Free energy of the spin-½ Heisenberg antiferromagnet on the edge-decorated cubic lattice with two types of bond at T = 6

The infinite edge-decorated cubic lattice has sites A, B, C and D in each cell (x,y,z). With a bare letter meaning cell 0, the bonds of type 1 are the translates of A–C, A–C(0,0,−1), B–C, B–C(−1,0,0) and C–D; those of type 2 are the translates of C–D(0,−1,0). Each site has Pauli matrices σ = (X, Y, Z), and H is the sum of σᵢ·σⱼ over bonds of type 1 and (1/2) σᵢ·σⱼ over bonds of type 2. Bound f = −T ln tr e^(−H/T) per site.

Bounds are rounded outwards (lower ones down, upper ones up). Gaps and their scale Δ come from the printed numbers, and Δ is rounded up.

Cover the lattice with copies of a tile of N sites. The product of their Gibbs states gives Nf ≤ −T ln tr e^(−H_tile/T) + ⟨cut bonds⟩ (Gibbs–Bogoliubov).

The tile 1 = A, 2 = B, 3 = C, 4 = D has these levels.
total spin 0: −3 (×2)
total spin 1: −5, 1 (×2)
total spin 2: 3
The trace is 3e^(5/6) + 2e^(1/2) + 6e^(−1/6) + 5e^(−1/2) ≈ 18.312, and the cut bonds average zero, so f ≤ −4.3613.

These are the bounds from the tiles found to keep the most squared coupling, with times that leave out that search.
N | bonds kept | f ≤ | time
4 | 3 of 6 | −4.3613 | 0.01 s
8 | 7 of 12 | −4.3930 | 0.01 s
12 | 11 of 18 | −4.4035 | 1 s

Now order the sites by z, then y, then x, then letter. Give each a shield, a few earlier sites, and let h be its bonds to earlier sites. By strong subadditivity, f is at least the mean over sites of ⟨h⟩ − T[S(site and shield) − S(shield)]. Each term alone is at least −T ln λmax(R), where R is e^(−h/T) traced over the site.
A has the earlier neighbour C(0,0,−1), and R = 2.094. Its shield then grows by D(0,−1,0), C(−1,0,0), D(1,−1,0), C(1,0,−1), C(0,1,−1).
B has the earlier neighbour C(−1,0,0), and R = 2.094. Its shield then grows by A, D(0,−1,0), D(1,−1,0), C(1,0,−1), C(0,1,−1).
C has the earlier neighbours B, A, D(0,−1,0), and R has eigenvalues 2.022 (×2), 2.152 (×2), 2.340 (×4). Its shield then grows by D(1,−1,0), C(1,0,−1), C(0,1,−1).
D has the earlier neighbour C, and R = 2.094. Its shield then grows by C(0,1,−1), D(−1,0,0), C(1,1,−1), C(−1,1,−1), C(0,2,−1).
So −(3/2) ln(2.094 × 2.094 × 2.340 × 2.094) gives f ≥ −4.61. The Markov entropy decomposition instead minimizes that mean over density matrices that agree wherever their images under H's symmetries overlap, with shields grown to k sites. Its gap to the best tiling's f ≤ −4.4035 is given relative to Δ = 0.360, the most that the best lower bound lets f lie below −T ln 2.
k | unknown averages | f ≥ | gap/Δ | time
1 | 8 | −4.5895 | 52% | 0.3 s
2 | 11 | −4.5211 | 33% | 0.2 s
3 | 27 | −4.5181 | 32% | 0.2 s
4 | 89 | −4.5180 | 32% | 0.5 s
5 | 333 | −4.5179 | 32% | 2 s
6 | 1219 | −4.5179 | 32% | 13 s

These are some uncertified averages in the density matrices that attain those bounds, with a dash where none of them holds the sites.
average | k = 1 | k = 2 | k = 6
⟨XX⟩ on A, C | −0.222 | −0.192 | −0.189
⟨XX⟩ on C, D | −0.192 | −0.192 | −0.192
⟨XX⟩ on C, D(0,−1,0) | −0.199 | −0.091 | −0.086
⟨ZZ⟩ on A, D(0,−1,0) | 0.330 | 0.027 | 0.014
⟨ZZ⟩ on C(0,0,−1), D(0,−1,0) | – | −0.011 | −0.002
⟨ZZ⟩ on B, A | 0.333 | 0.059 | 0.029
⟨ZZ⟩ on C(−1,0,0), A | – | −0.218 | −0.004
⟨ZZ⟩ on C, C(0,1,−1) | – | 0.036 | 0.0005

For comparison, the high-temperature series −T ln 2 − (63/32)T⁻¹ − (41/32)T⁻² + (945/256)T⁻³ is no bound. It is set beside the bounds on f here.
T | k = 4 ≥ | tiles ≤ | series
24 | −16.720 | −16.694 | −16.720
12 | −8.491 | −8.437 | −8.489
6 | −4.518 | −4.403 | −4.506
3 | −2.830 | −2.556 | −2.741
3/2 | −2.452 | −1.826 | −1.828